Quantum Max Cut on a 4-regular graph with 13 vertices and 26 edges, with weights

On 13 qubits, hᵢⱼ = (1 − SWAPᵢⱼ)/2 projects on a singlet. Bound the top eigenvalue λ of Σ w hᵢⱼ over the 26 edges:
w = 2 on 1–2, 1–3, 1–13, 2–3, 2–6, 2–11, 3–4, 4–8, 4–9, 5–6, 5–7, 6–10, 7–8, 7–12, 8–9, 8–13, 9–11, 10–13, 11–12
w = 1 on 1–12, 3–5, 4–5, 6–7, 9–10, 10–11, 12–13

Bounds are rounded outwards (lower ones down, upper ones up). Percentages come from the printed bounds, and the share of λ that the matching achieves is rounded down.

Any state's score bounds λ from below. A maximum cut, {1,4,6,7,11,13} | {2,3,5,8,9,10,12}, misses 1–13, 2–3, 3–5, 6–7, 8–9, 9–10, and scores 36/2 as a product state. Singlets on the matching 1–2, 4–9, 5–7, 6–10, 8–13, 11–12 leave 1/4 on the other edges, and score 12 + 33/4 = 20.25.

From above, a star of d edges has Σh ≤ (d+1)/2, so the positive parts of 2⟨h⟩ − 1 form a fractional matching. Its dual, yᵢ + yⱼ ≥ w with y = 1 on every vertex, gives λ ≤ (45 + 13)/2 = 29.

Squares of Hermitian operators are nonnegative, and expand by h² = h and {hᵢⱼ, hᵢₖ} = (hᵢⱼ + hᵢₖ − hⱼₖ)/2. Images are under (1 9)(2 8)(3 4)(6 7)(10 12)(11 13).
  (6 − 2h₁,₂ − h₂,₃ − 3(h₂,₆ + h₂,₁₁))² = 36 − 13h₁,₂ − 7h₂,₃ − 18(h₂,₆ + h₂,₁₁) − h₁,₃ − 3(h₁,₆ + h₁,₁₁) − 1.5(h₃,₆ + h₃,₁₁) − 4.5h₆,₁₁, weight 1, 2 images
  (4 − 2h₁,₃ − h₂,₃ − 3h₃,₄)² = 16 − 8h₁,₃ − 4.5h₂,₃ − 10.5h₃,₄ − h₁,₂ − 3h₁,₄ − 1.5h₂,₄, weight 2, 2 images
  (2 − (h₂,₆ + h₅,₆ + h₆,₁₀))² = 4 − 2(h₂,₆ + h₅,₆ + h₆,₁₀) − 0.5(h₂,₅ + h₂,₁₀ + h₅,₁₀), weight 17, 2 images
  (6 − 3(h₂,₆ + h₅,₆ + h₆,₁₀) − h₆,₇)² = 36 − 16.5(h₂,₆ + h₅,₆ + h₆,₁₀) − 6.5h₆,₇ − 4.5(h₂,₅ + h₂,₁₀ + h₅,₁₀) − 1.5(h₂,₇ + h₅,₇ + h₇,₁₀), weight 4, 2 images
  (2 − (h₁,₁₂ + h₇,₁₂ + h₁₁,₁₂))² = 4 − 2(h₁,₁₂ + h₇,₁₂ + h₁₁,₁₂) − 0.5(h₁,₇ + h₁,₁₁ + h₇,₁₁), weight 9, 2 images
  (10 − 4h₁,₁₃ − 5(h₈,₁₃ + h₁₀,₁₃) − h₁₂,₁₃)² = 100 − 42h₁,₁₃ − 50(h₈,₁₃ + h₁₀,₁₃) − 12h₁₂,₁₃ − 10(h₁,₈ + h₁,₁₀) − 2h₁,₁₂ − 12.5h₈,₁₀ − 2.5(h₈,₁₂ + h₁₀,₁₂), weight 2, 2 images
  (3 − 2(h₁,₂ + h₁,₃ + h₂,₃))² = 9 − 6(h₁,₂ + h₁,₃ + h₂,₃), weight 17, 2 images
  (3 − 2(h₁,₁₂ + h₁,₁₃ + h₁₂,₁₃))² = 9 − 6(h₁,₁₂ + h₁,₁₃ + h₁₂,₁₃), weight 6, 2 images
  (3 − 2(h₃,₄ + h₃,₅ + h₄,₅))² = 9 − 6(h₃,₄ + h₃,₅ + h₄,₅), weight 10
  (3 − 2(h₅,₆ + h₅,₇ + h₆,₇))² = 9 − 6(h₅,₆ + h₅,₇ + h₆,₇), weight 2
The weighted sum is ≥ 0, with constant 2×36 + 2×2×16 + 2×17×4 + 2×4×36 + 2×9×4 + 2×2×100 + 2×17×9 + 2×6×9 + 10×9 + 2×9 = 1554. Dropping non-edges, each coefficient of −h should reach 59w:
  1–2, 8–9: 13 + 2×1 + 17×6 = 117, short by 1 each
  1–3, 4–9: 1 + 2×8 + 17×6 = 119
  1–12, 9–10: 9×2 + 2×2 + 6×6 = 58, short by 1 each
  1–13, 9–11: 2×42 + 6×6 = 120
  2–3, 4–8: 7 + 2×4.5 + 17×6 = 118
  2–6, 7–8: 18 + 17×2 + 4×16.5 = 118
  2–11, 8–13: 18 + 2×50 = 118
  3–4: 2×2×10.5 + 10×6 = 102, short by 16
  3–5, 4–5: 10×6 = 60
  5–6, 5–7: 17×2 + 4×16.5 + 4×1.5 + 2×6 = 118
  6–7: 2×4×6.5 + 2×6 = 64
  6–10, 7–12: 17×2 + 4×16.5 + 9×2 = 118
  10–11, 12–13: 2×12 + 6×6 = 60
  10–13, 11–12: 9×2 + 2×50 = 118
Since h ≤ 1, λ ≤ (1554 + 20)/59 < 26.6780.

Diagonalization certifies 23.7850 ≤ λ ≤ 23.7851. Measured from the lower end, the stars are 22% off and these squares 12%. At level k of a hierarchy, a semidefinite program finds the best sum of squares of degree-k polynomials in Paulis or swaps:
  Pauli level 1 (42 moments): λ ≤ 33.7111, 42% off
  swap level 1 (1137 moments, 0.6 s): λ ≤ 24.9511, 4.9% off
  Pauli level 2 (1137 moments, 1 s): λ ≤ 24.3825, 2.5% off

Uncertified ⟨h⟩ at swap level 1 (in brackets, the top eigenstate), for one edge of each symmetry class: 0.53 (0.30) on 1–2, 0.54 (0.79) on 1–3, 0.49 (0.30) on 1–12, 0.57 (0.50) on 1–13, 0.41 (0.29) on 2–3, 0.60 (0.64) on 2–6, 0.62 (0.66) on 2–11, 0.72 (0.58) on 3–4, 0.37 (0.34) on 3–5, 0.66 (0.64) on 5–6, 0.13 (0.09) on 6–7, 0.64 (0.64) on 6–10, 0.33 (0.44) on 10–11, 0.67 (0.63) on 10–13. The relaxation puts 24.329 on the 78 pairs within {1…13}, where a total spin ≥ 1/2 allows (13 − 1)(13 + 3)/8 = 24. That constraint alone gives 24.7583, closing 17% of the gap.

By the printed squares alone, the matching achieves 20.25/26.6780 ≥ 75.9% of λ.